A sum of squares for an Ising model with Dzyaloshinskii–Moriya terms on an infinite comb

Each site has a spin ½ with Pauli matrices X, Y, Z, and a string is a product of these. H is the sum of h over all shifts of the site numbers by multiples of 2. Enclose the ground-state energy per cell, e₀, for
  (a) h = −4Z₁Z₂ − Z₁Z₃ + 2X₁Z₂ − 2Z₁X₂ + X₁Z₃ − Z₁X₃
  (b) h = −Z₁Z₂ − 3Z₁Z₃ + X₁Z₂ − Z₁X₂ + X₁Z₃ − Z₁X₃
  (c) h = 3Z₁Z₂ + 3Z₁Z₃ + X₁Z₂ − Z₁X₂ + X₁Z₃ − Z₁X₃

Bounds are rounded outwards (lower ones down, upper ones up). Unless stated otherwise, percentages come from the rounded numbers as printed.

(a) Giving each term its own lowest eigenvalue, e₀ ≥ −11. The aim is to write the energy as a constant plus squares A†A, whose means cannot be negative. H is unchanged by shifts. Average the ground state over them, and write ≃ between operators that then have equal means. In A†A, two strings with real coefficients leave a cross term only if they commute, and a relative factor i reverses that. Take
  A₁ = 3Z₁Z₃ + iZ₁Y₃Z₅ − 2Z₁X₄ − 2Z₁Z₄
    A₁†A₁ = 18 + 6X₃Z₅ − 12Z₃X₄ − 12Z₃Z₄ ≃ 18 + 6X₁Z₃ − 12Z₁X₂ − 12Z₁Z₂
  A₂ = 3Z₃ − 3X₃ − 4Z₄ − 2iZ₁Y₃
    A₂†A₂ = 38 − 24Z₃Z₄ − 12Z₁X₃ + 24X₃Z₄ − 12Z₁Z₃ ≃ 38 − 24Z₁Z₂ − 12Z₁X₃ + 24X₁Z₂ − 12Z₁Z₃
Let W = 2A₁†A₁ + A₂†A₂, and compare it with the energy term by term:
operator | coefficient in W | in 12h
Z₁Z₂ | 2·(−12) − 24 = −48 | −48
Z₁Z₃ | −12 | −12
X₁Z₂ | 24 | 24
Z₁X₂ | 2·(−12) = −24 | −24
X₁Z₃ | 2·6 = 12 | 12
Z₁X₃ | −12 | −12
1 | 2·18 + 38 = 74 | 0
So 12h ≃ W − 74. As ⟨W⟩ ≥ 0, e₀ ≥ −37/6 ≥ −6.1667.

For an upper bound, take the state (unnormalized, with Z = 1 on ↑), repeated every two sites:
  4|↑↑⟩ + |↑↓⟩ − |↓↑⟩ + |↓↓⟩ on sites 1 and 2, with ⟨X₁⟩ = −6/19, ⟨Z₁⟩ = ⟨Z₁Z₂⟩ = 15/19, ⟨X₁Z₂⟩ = −10/19, ⟨Z₁X₂⟩ = 10/19
A term's mean is the product of its parts' means in the blocks. This gives ⟨h⟩ = −4·(15/19) − (15/19)·(15/19) + 2·(−10/19) − 2·(10/19) + (−6/19)·(15/19) − (15/19)·(−6/19) = −2125/361 ≤ −5.8864.

Hence −6.1667 ≤ e₀ ≤ −5.8864, a gap of 4.8% of the trial energy's depth below the spectrum's mean (at 0). A ring of 12 sites gives −6.034 (uncertified). Of the unrounded lower bound's slack in that ring, in shares rounded to add up, the squares in turn hold 32%, 68%.

(b) Term by term, e₀ ≥ −8. Average as before. Take
  A₁ = 2 − 3Z₁Z₃ − iZ₁Y₃Z₄ + Z₁Z₅
    A₁†A₁ = 15 − 12Z₁Z₃ + 4Z₁Z₅ + 6X₃Z₄ − 6Z₃Z₅ ≃ 15 − 18Z₁Z₃ + 4Z₁Z₅ + 6X₁Z₂
  A₂ = 3Z₃ − 2Z₄ − 2X₄ − 2iZ₁Y₃ + 2iY₃Z₅
    A₂†A₂ = 25 − 12Z₃Z₄ − 12Z₃X₄ − 12Z₁X₃ + 12X₃Z₅ − 8Z₁Z₅ ≃ 25 − 12Z₁Z₂ − 12Z₁X₂ − 12Z₁X₃ + 12X₁Z₃ − 8Z₁Z₅
Let W = 2A₁†A₁ + A₂†A₂:
operator | in W | in 12h
Z₁Z₂ | −12 | −12
Z₁Z₃ | 2·(−18) = −36 | −36
X₁Z₂ | 2·6 = 12 | 12
Z₁X₂ | −12 | −12
X₁Z₃ | 12 | 12
Z₁X₃ | −12 | −12
Z₁Z₅ | 2·4 − 8 = 0 | 0
1 | 2·15 + 25 = 55 | 0
So 12h ≃ W − 55. Thus e₀ ≥ −55/12 ≥ −4.5834.

For an upper bound, take the state, repeated every two sites:
  5|↑↑⟩ + 2|↑↓⟩ on sites 1 and 2, with ⟨X₁⟩ = ⟨X₁Z₂⟩ = 0, ⟨Z₁⟩ = 1, ⟨Z₁X₂⟩ = 20/29, ⟨Z₁Z₂⟩ = 21/29
This gives ⟨h⟩ = −21/29 − 3 − 20/29 = −128/29 ≤ −4.4137.

Hence −4.5834 ≤ e₀ ≤ −4.4137, a gap of 3.8% of the trial energy's depth below the spectrum's mean (at 0). A ring of 12 sites gives −4.492. The squares hold 75%, 25%.

(c) Term by term, e₀ ≥ −10. Average as before. Take
  A₁ = 5Z₁X₃ + 10Z₃Z₄ − 2iZ₁Y₃Z₄ − iZ₁Y₃Z₅ + 8Z₁Z₄ + 2Z₄Z₅
    A₁†A₁ = 198 + 20Z₃Z₄ + 50Z₃Z₅ + 80X₃Z₄ − 40Z₁X₃ + 160Z₁Z₃ + 4Z₄Z₅ + 32Z₁Z₅ ≃ 198 + 20Z₁Z₂ + 210Z₁Z₃ + 80X₁Z₂ − 40Z₁X₃ + 4Z₂Z₃ + 32Z₁Z₅
  A₂ = 5Z₃Z₅ + 2iY₃ − iZ₁Y₃Z₅ − 2X₄Z₅ + 5Z₄Z₅
    A₂†A₂ = 59 + 20X₃Z₅ − 10Z₁X₃ − 20Z₃X₄ + 50Z₃Z₄ − 4Z₁Z₅ ≃ 59 + 20X₁Z₃ − 10Z₁X₃ − 20Z₁X₂ + 50Z₁Z₂ − 4Z₁Z₅
Let W = A₁†A₁ + 4A₂†A₂:
operator | in W | in 80h
Z₁Z₂ | 20 + 4·50 = 220 | 240
Z₁Z₃ | 210 | 240
X₁Z₂ | 80 | 80
Z₁X₂ | 4·(−20) = −80 | −80
X₁Z₃ | 4·20 = 80 | 80
Z₁X₃ | −40 + 4·(−10) = −80 | −80
Z₂Z₃ | 4 | 0
Z₁Z₅ | 32 + 4·(−4) = 16 | 0
1 | 198 + 4·59 = 434 | 0
So 80h ≃ W − 434 + 20Z₁Z₂ + 30Z₁Z₃ − 4Z₂Z₃ − 16Z₁Z₅. As ⟨W⟩ ≥ 0 and no string's mean exceeds 1 in size, e₀ ≥ (−434 − 20 − 30 − 4 − 16)/80 = −63/10 = −6.3.

For an upper bound, take these blocks side by side, repeated every four sites:
  6|↓↑⟩ − |↓↓⟩ on sites 1 and 2, with ⟨X₁⟩ = ⟨X₁Z₂⟩ = 0, ⟨Z₁⟩ = −1, ⟨Z₁X₂⟩ = 12/37, ⟨Z₁Z₂⟩ = −35/37
  |↑↑⟩ + 6|↑↓⟩ on sites 3 and 4, with ⟨X₃⟩ = ⟨X₃Z₄⟩ = 0, ⟨Z₃⟩ = 1, ⟨Z₃X₄⟩ = 12/37, ⟨Z₃Z₄⟩ = −35/37
The terms of h and of its shift by 2 give e₀ ≤ [3·(−35/37) + 3·(−1) − 12/37 + 3·(−35/37) + 3·(−1) − 12/37]/2 = −228/37 ≤ −6.1621.

Hence −6.3 ≤ e₀ ≤ −6.1621, a gap of 2.2% of the trial energy's depth below the spectrum's mean (at 0). A ring of 12 sites gives −6.220. The squares hold 34%, 34%, and the leftover terms 32%.